Band bottom of a body-centred tetragonal array of quantum dots with space group I4/mmm

A particle in the infinite continuum has H = −∇²/(4π²) + V. The cell is spanned by perpendicular vectors of lengths 1, 1 and 0.8, with the extra translation (1/2, 1/2, 1/2). With centres in fractional coordinates, V = −25 in balls of radius 0.09 centred at (0, 1/4, 0.3), (0, 1/4, 0.7), (0, 3/4, 0.3), (0, 3/4, 0.7), (1/4, 0, 0.3), (1/4, 0, 0.7), (1/4, 1/2, 0.2) and (1/4, 1/2, 0.8); and V = 0 elsewhere. Bound its least energy E₀.

Bounds are rounded outwards (lower ones down, upper ones up), and each term in a sum's upper bound is rounded up. Percentage widths come from the printed numbers.

The balls fill f = 16×(4π/3)×0.09³/0.8 ≈ 0.06107 of the cell. So ⟨V⟩ ≈ −1.527, its variance is σ² ≈ 35.84, and −25 ≤ E₀ ≤ −1.52. Wave vectors are listed in the reciprocal basis, so exp(2πi G·r) is periodic for integers G = (h, j, l) with h + j + l even, and |G|² = h² + j² + 1.5625l². The ground state is periodic, and every wave but the constant has kinetic energy t = |G|² ≥ 2. Temple's bound fails, since 2 − 25 doesn't exceed ⟨V⟩. Capping all those t at 2 lowers H to 2 + V minus 2 times the projector on the constant. So E is a lower bound if 2 + V − E is positive, with harmonic mean at least 2. At E = −23.14 that mean is 1/(0.06107/0.14 + 0.93893/25.14) ≈ 2.112.

The Fourier coefficients are V(G) = V f F S, where F = 3(sin x − x cos x)/x³ at x = 2π|G| × radius, and S is the mean of exp(−2πi G·r) over the centres. Let w sum |V(G)|² over a set of equivalent G, so that by Parseval the w total σ². Among the first shells, it vanishes for (1, 1, 0), (2, 0, 0), (1, 1, 2) and (3, 1, 0). Off the constant, H ≥ t − 25, so by the Schur complement any E below −23 with Σ w/(t − 25 − E) ≤ ⟨V⟩ − E is a lower bound. Try E = −23.01, with F and w calculated from unrounded values:

G | count | t | x | F | S | w | w/(t − 1.99) ≤
(1, 0, 1) | 8 | 2.5625 | 0.91 | 0.920 | −0.155 | 0.377 | 0.659
(0, 0, 2) | 2 | 6.25 | 1.41 | 0.814 | −0.809 | 2.021 | 0.475
(2, 1, 1) | 16 | 6.5625 | 1.45 | 0.805 | 0.155 | 0.577 | 0.127
(2, 2, 0) | 4 | 8 | 1.60 | 0.766 | −1 | 5.478 | 0.912

The remaining 27.387, or 76% of σ², has t ≥ 10.25 and adds at most 3.316. The total, 5.489, is under ⟨V⟩ − E ≥ 21.483, so E₀ ≥ −23.01, which beats −23.14.

In real space, cut out a ball of radius 0.16 around each dot, with a free (Neumann) wall, which can only lower the energy. These don't overlap, and H ≥ 0 between them. At E = −10.37 the radial solution sin(qr)/r has q ≈ 24.033, no node, and u′/u ≈ −27.28 at r = 0.09. The outer solution, with decay rate 20.233 and no slope at the wall, has the lower value −27.29 there. Joined, they make a positive u with Hu ≥ Eu, so E₀ ≥ −10.37, which is better than −23.01.

Now keep all waves below t = Λ, and write [g] for a function's matrix in them. Schur's bound subtracts ([V²] − [V]²)/(Λ − 25 − E) from [V]. Capping the kinetic energy at Λ replaces [V] by [1/(Λ + V − E)]⁻¹ − Λ + E, since a positive g is at least [1/g]⁻¹. Either way, E is a lower bound if t plus that matrix has no eigenvalue below E.

waves | Λ | Ritz (upper) | Schur | capped | width/(⟨V⟩ − E₀) | time
1 | 2 | −1.52 | −24.56 | −23.14 | 274% | 3 ms
17 | 6.25 | −1.62 | −23.27 | −19.34 | 225% | 4 ms
47 | 10 | −3.31 | −21.54 | −16.59 | 168% | 8 ms
167 | 22.25 | −6.43 | −16.38 | −11.92 | 70% | 39 ms
369 | 38.6 | −8.47 | −11.85 | −10.44 | 25% | 0.2 s
995 | 72 | −9.42 | −10.00 | −9.90 | 6.1% | 2.3 s

So −9.90 ≤ E₀ ≤ −9.42. The table's percentages take ⟨V⟩ − E₀ as 7.893. From 167 waves on, the width falls about as Λ^−2.1. The Ritz state has kinetic energy 9.2, and 74% of its weight in the balls, which fill 6.1%.

Second-order perturbation theory has Σw/t ≈ 0.147 + 0.323 + 0.088 + 0.685, plus at most 2.672. Its energy, in [−5.45, −2.77], is provably too high.

At other strengths:

V scaled by | ⟨V⟩ | capped, one wave | E₀ from 369 waves
−1 | 1.53 | 0.11 | [0.564, 0.620]
0.25 | −0.38 | −4.43 | [−0.617, −0.581]
1 | −1.53 | −23.14 | [−10.44, −8.47]
4 | −6.11 | −98.13 | [−82, −67]